The three lowest ¹D levels of C⁴⁺, with the nucleus screened at κ = 0.05

Two electrons move in continuous space around a fixed nucleus of charge 6. In atomic units,
H = p₁²/2 + p₂²/2 − 6exp(−0.05r₁)/r₁ − 6exp(−0.05r₂)/r₂ + 1/r₁₂.
The ¹D sector has L = 2, even parity and symmetry in the positions of 1 and 2. Its continuum starts at E∞, the screened 1s energy of C⁵⁺. Enclose its lowest levels E₁ ≤ E₂ ≤ E₃, relative to the binding energies Bₖ = E∞ − Eₖ, taking the bound on E₄ from a homotopy.

Bounds and the final ranges are rounded outwards (lower ends down, upper ends up), but Ritz values along the path to the nearest. Gaps, shortfalls and margins come from the printed numbers, unless stated otherwise.

The start. Dropping 1/r₁₂ leaves H(0), two electrons in −6exp(−0.05r)/r. Counting nodes in interval arithmetic gives −17.70186471 ≤ E∞ ≤ −17.70186470. Every other orbital lies above −4.3, and twice that exceeds E∞, so below E∞ one electron stays in 1s. Screening raises a level by between 0 and 0.3:
orbital | Coulomb | screened ≥ | Coulomb + 0.3
3d | −2.00000 | −1.71274 | −1.70000
4d | −1.12500 | −0.84973 | −0.82500
5d | −0.72000 | −0.45924 | −0.42000
6d | −0.50000 | −0.25581 | −0.20000
7d | −0.36735 | −0.14129 | −0.06735
8d | −0.28125 | −0.07450 | 0.01875
9d | −0.22222 | −0.03557 | 0.07778
Adding E∞, the lowest ¹D levels of H(0) are at least −19.4147 (1s3d), −18.5516 (1s4d), −18.1612 (1s5d), −17.9577 (1s6d), −17.8432 (1s7d), −17.7764 (1s8d) and −17.7375 (1s9d).

The homotopy. H(t) = H(0) + t/r₁₂ increases with t, so a lower bound on a level holds for all later t. Each step picks a t at which level j is still under the known bound ρ on level j + 1, and bounds level j by Temple's inequality, Eⱼ ≥ ⟨H⟩ − σ²/(ρ − ⟨H⟩), for a function of 147 terms with variance σ². It starts from H(0)'s level 7, and rounds each bound down:
t | known | ⟨H(t)⟩ | σ² | new
0.495 | E₇ ≥ −17.7375 | −17.73928 | 3.31e-6 | E₆ ≥ −17.7412
0.995 | E₆ ≥ −17.7412 | −17.74455 | 1.187e-5 | E₅ ≥ −17.7481
1 | E₅ ≥ −17.7481 | −17.81474 | 3.59e-5 | E₄ ≥ −17.8153
So the index falls from 7 to 4, and that level's Ritz value at t = 1 is −17.8150.

The lowest Ritz values along the path, in the homotopy's space of 147 terms:
t | E₁ | E₂ | E₃ | E₄ | E₅
0 | −19.4146 | −18.5516 | −18.1611 | −17.9577 | −17.8431
0.25 | −19.2518 | −18.4607 | −18.1039 | −17.9190 | −17.8160
0.5 | −19.0962 | −18.3739 | −18.0494 | −17.8824 | −17.7904
0.75 | −18.9476 | −18.2912 | −17.9975 | −17.8477 | −17.7665
1 | −18.8061 | −18.2125 | −17.9483 | −17.8150 | −17.7441

Temple and Lehmann. Take the bound on E₄ as ρ = −17.8153. No level lies between E₃ and ρ, so (H − E₃)(H + 17.8153) ≥ 0. Any ψ with ⟨H⟩ < −17.8153 and variance σ² then gives E₃ ≥ ⟨H⟩ − σ²/(−17.8153 − ⟨H⟩). Temple's bound uses the third Rayleigh–Ritz function, and Lehmann's the function that maximizes the right-hand side, among
ψ = [w₂²P(Ω) + w₁w₂P(Ω − 2) + w₁²P(Ω − 4)] exp(−6r₁ − 0.77r₂) + [w₂²P(Ω − 2) + w₁w₂P(Ω − 3)] exp(−6r₁ − 6r₂) + (1 ↔ 2),
where wⱼ = xⱼ + iyⱼ, and each P(n) is any polynomial of degree n in r₁, r₂, r₁₂ (absent for n < 0). The table gives the Ritz upper bound, that function's variance, the two lower bounds, and the gap from Lehmann to Ritz.
Ω | terms | Ritz | σ² | Temple | Lehmann | gap/B₃ | seconds
1 | 4 | −0.30 | 109 | – | – | – | 0.02
2 | 12 | −17.914 | 0.0127 | −18.05 | −17.963 | 0.20 | 0.08
3 | 29 | −17.939 | 0.0183 | −18.09 | −17.952 | 0.053 | 0.2
4 | 59 | −17.9472 | 0.00658 | −17.998 | −17.9492 | 0.0081 | 0.4
5 | 107 | −17.94825 | 8.75e-4 | −17.9549 | −17.94887 | 0.0025 | 1
6 | 177 | −17.948335 | 7.46e-5 | −17.94890 | −17.948422 | 3.5e-4 | 3
Up to Ω = 1 the Ritz value exceeds −17.8153, so no lower bound is given. Interval arithmetic certifies −17.948422 ≤ E₃ ≤ −17.948335, and the upper bound gives the scale B₃ ≈ 0.2465.

A certificate of 10 terms:
ψ = (1 − 1.01r₂ + 0.295r₂² + 0.000135r₂r₁₂ − 0.0251r₂³ − 0.0000126r₂r₁₂²) w₂² exp(−6r₁ − 0.77r₂) + (−1.84r₂ − 0.215r₁ + 0.794r₁₂) w₂² exp(−6r₁ − 6r₂) + (−0.0555) w₁w₂ exp(−6r₁ − 6r₂) + (1 ↔ 2)
has ⟨H⟩ ≈ −17.85746 and σ² ≈ 0.00400. Subtracting 0.00400/0.04216 gives E₃ ≥ −17.9524, which is 0.016 B₃ short of the upper bound. Refitting without each term in turn, with unrounded coefficients, multiplies the shortfall by 1.6, 1.9, 2.5, 1.0, 3.4, 1.0, 1.2, 1.0, 1.1, 1.0.

Uncertified moments of three trial functions for E₃, where a cusp is the mean logarithmic slope of ψ at contact:
function | Ritz, Ω = 2 | Lehmann, Ω = 2 | Ritz, Ω = 6
⟨r₁⟩ = ⟨r₂⟩ | 4.800 | 4.808 | 3.718
⟨r₁₂⟩ | 9.353 | 9.369 | 7.192
⟨1/r₁₂⟩ | 0.1275 | 0.1196 | 0.1912
cusp in r₁ (Kato's value: −6) | −6.000 | −6.000 | −6.000

Level 2. The lower bound on E₃, rounded down, now serves as ρ = −17.949, with
ψ = [w₂²P(Ω) + w₁w₂P(Ω − 2) + w₁²P(Ω − 4)] exp(−6r₁ − 1.6r₂) + [w₂²P(Ω − 2) + w₁w₂P(Ω − 3)] exp(−6r₁ − 6r₂) + (1 ↔ 2).
Ω | terms | Ritz | σ² | Temple | Lehmann | gap/B₂ | seconds
1 | 4 | −18.07 | 0.197 | −19.7 | −18.82 | 1.5 | 0.03
2 | 12 | −18.198 | 0.0399 | −18.36 | −18.254 | 0.11 | 0.1
3 | 29 | −18.2114 | 0.00730 | −18.240 | −18.2184 | 0.014 | 0.2
4 | 59 | −18.212478 | 6.65e-4 | −18.2151 | −18.21307 | 0.0012 | 0.3
5 | 107 | −18.212538 | 4.83e-5 | −18.21273 | −18.212585 | 9.2e-5 | 1
6 | 177 | −18.2125415 | 2.87e-6 | −18.212553 | −18.2125448 | 6.5e-6 | 4
At Ω = 2, by the unrounded values, Lehmann gives up about 0.0047 in ⟨H⟩ to cut σ² from 0.0399 to 0.0146. So −18.2125448 ≤ E₂ ≤ −18.2125415, and the upper bound gives the scale B₂ ≈ 0.5107.

A certificate of 9 terms:
ψ = (1 − 0.14r₂ − 0.1r₁r₂ + 0.1r₁r₁₂ − 0.049r₂³ + 0.018r₁r₂² − 0.018r₁r₁₂²) w₂² exp(−6r₁ − 1.6r₂) + (−r₂ + 0.75r₁₂) w₂² exp(−6r₁ − 6r₂) + (1 ↔ 2)
has ⟨H⟩ ≈ −18.2091 and σ² ≈ 0.00386. Subtracting 0.00386/0.2601 gives E₂ ≥ −18.224, which is 0.022 B₂ short of the upper bound. Refitted without each term in turn, the shortfall grows by factors of 9.5, 1.4, 1.6, 1.6, 53, 1.4, 1.4, 1.2, 1.7.

What mattered for E₂. With the space at Ω = 5 restricted in one way at a time, the unrounded bounds lie this far from the unrounded Ritz value at Ω = 6, in units of B₂:
restriction | terms | Ritz above | Lehmann below
full space | 107 | 5.3e-6 | 8.4e-5
without exp(−6r₁ − 6r₂) | 80 | 3.6e-5 | 0.0034
no r₁₂ in P | 48 | 2.5e-4 | 0.021
even powers of r₁₂ in P | 68 | 4.0e-5 | 0.011
P linear in r₁₂ | 78 | 1.1e-5 | 0.0022
P quadratic in r₁₂ | 95 | 5.5e-6 | 2.6e-4
only the factor w₂² | 76 | 4.5e-5 | 0.0030

Level 1. The lower bound on E₂, rounded down, now serves as ρ = −18.213, with
ψ = [w₂²P(Ω) + w₁w₂P(Ω − 2) + w₁²P(Ω − 4)] exp(−6r₁ − 2.8r₂) + [w₂²P(Ω − 2) + w₁w₂P(Ω − 3)] exp(−6r₁ − 6r₂) + (1 ↔ 2).
Ω | terms | Ritz | σ² | Temple | Lehmann | gap/B₁ | seconds
0 | 1 | −18.1 | 2.16 | – | – | – | 0.02
1 | 4 | −18.68 | 0.459 | −19.67 | −19.18 | 0.45 | 0.03
2 | 12 | −18.788 | 0.134 | −19.03 | −18.828 | 0.036 | 0.1
3 | 29 | −18.8042 | 0.0229 | −18.843 | −18.8078 | 0.0033 | 0.3
4 | 59 | −18.80595 | 0.00262 | −18.8104 | −18.80624 | 2.6e-4 | 0.6
5 | 107 | −18.806096 | 2.19e-4 | −18.80647 | −18.806117 | 1.9e-5 | 2
6 | 177 | −18.8061058 | 1.54e-5 | −18.806132 | −18.8061074 | 1.4e-6 | 3
Up to Ω = 0 the Ritz value exceeds −18.213, so no lower bound is given. At Ω = 2, by the unrounded values, Lehmann gives up about 0.016 in ⟨H⟩ to cut σ² from 0.134 to 0.0311. So −18.8061074 ≤ E₁ ≤ −18.8061058, and the upper bound gives the scale B₁ ≈ 1.104.

A certificate of 8 terms:
ψ = (r₂ − 0.43r₂² − 0.078r₁r₂ + 0.011r₂r₁₂ + 0.077r₁r₁₂ + 0.29r₂³) w₂² exp(−6r₁ − 2.8r₂) + (0.28 + 0.18r₁₂) w₂² exp(−6r₁ − 6r₂) + (1 ↔ 2)
has ⟨H⟩ ≈ −18.79691 and σ² ≈ 0.0100. Subtracting 0.0100/0.58391 gives E₁ ≥ −18.8141, which is 0.0072 B₁ short of the upper bound. Refitted without each term in turn, the shortfall grows by factors of 38, 4.3, 1.6, 1.2, 1.6, 12, 5.3, 1.5.

Where the slack in E₁ is. By quadrature, each range of the larger distance holds these shares of the Ritz function's probability and variance:
max(r₁, r₂) | probability at Ω = 5 | σ² at Ω = 2 | σ² at Ω = 5
below 0.08 | < 0.1% | 0.2% | 2.0%
0.08 to 0.4 | < 0.1% | 52.7% | 61.5%
0.4 to 2 | 49.4% | 36.0% | 27.2%
2 to 5 | 50.3% | 11.0% | 6.1%
above 5 | 0.3% | 0.1% | 3.2%

What the starting level buys:
start at t = 0 | steps in t | E₄ ≥ | margin over E₃'s upper bound, in B₃
E₄ ≥ −17.9577 | none | −17.9577 | too low
E₅ ≥ −17.8432 | 0.75 | −17.8516 | 0.39
E₆ ≥ −17.7764 | 0.615, 1 | −17.8157 | 0.54
E₇ ≥ −17.7375 | 0.495, 0.995, 1 | −17.8153 | 0.54

What follows. One unit of energy is about 27.211 eV, and the approximate values come from the lower ends. The last 2 columns show how far each lower bound falls short of the best upper one, divided by that level's scale.
k | Bₖ | ≈ Bₖ in eV | H(0) | Lehmann
1 | 1.1042410 to 1.1042427 | 30.0 | 0.55 | 1.4e-6
2 | 0.5106767 to 0.5106801 | 13.9 | 0.66 | 6.5e-6
3 | 0.246470 to 0.246558 | 6.71 | 0.86 | 3.5e-4
The fourth ¹D level is bound by at most 0.12.